The band edge of a layered potential

A particle on the line has H = −d²/dx² + V (ħ²/2m = 1). V is periodic, and each period has layers of widths w = (1/2, 1, 1/4, 1) and heights h = (0, 2, 0, 10). Enclose the bottom E₀ of the spectrum.

Bounds are rounded outwards (lower ones down, upper ones up), the free gap is rounded down, and the rank-one test's sum is rounded up. Percentages come from the rounded numbers as printed.

The bottom belongs to a periodic function, and H ≥ V + W′ − W² for any W. The mean of V is μ = (2 + 10)/(11/4) = 48/11, an upper bound. With W′ = μ − V, W passes the interfaces at 0, 24/11, 50/11, 62/11, 0 plus a constant, so centring it gives E₀ ≥ 48/11 − (31/11)² = −433/121 > −3.579, no better than min V.

On one period −d²/dx² ≥ Δ(1 − |1⟩⟨1|), with Δ ≤ 4π²/(Σw)², the free gap, and |1⟩ the normalized constant. By Cauchy–Schwarz, H ≥ E if E < Δ and Σw/(h + Δ − E) ≤ Σw/Δ. Here 64π²/121 > 26/5 = Δ, and E = 11/5 passes the rank-one test: 1/6 + 1/5 + 1/12 + 1/13 ≤ 0.527 ≤ 55/104. So E₀ ≥ 11/5 = 2.2.

For an upper bound let g be periodic with mean zero and g″ = V − μ, so that ∫Vg = −∫g′². At depth t in each layer, the first-order correction is
  g = −1/4 + 32t/11 − 24t²/11: ∫g′² = 224/121, ∫g² = 4583/58080
  g = 29/44 + 8t/11 − 13t²/11: ∫g′² = 244/363, ∫g² = 4069/9680
  g = 9/44 − 18t/11 − 24t²/11: ∫g′² = 147/121, ∫g² = 261/38720
  g = −15/44 − 30t/11 + 31t²/11: ∫g′² = 964/363, ∫g² = 6101/9680
In all ∫g′² = 211/33, ∫g² = 11999/10560 and ∫(V − μ)g² = 1322/605. So 1 + (5/8)g gives E₀ ≤ 48/11 + (−1055/192 + 3305/3872)/(11/4 + 59995/135168) < 2.911.

So 2.200 ≤ E₀ ≤ 2.911, a gap of 48% of the depth below V's mean (1.47). Numerically (uncertified) E₀ ≈ 2.8980. On the same scale the lower bounds −3.579 and 2.200 miss it by 441% and 47%, and the upper bounds 4.364 and 2.911 by 100% and 0.88%.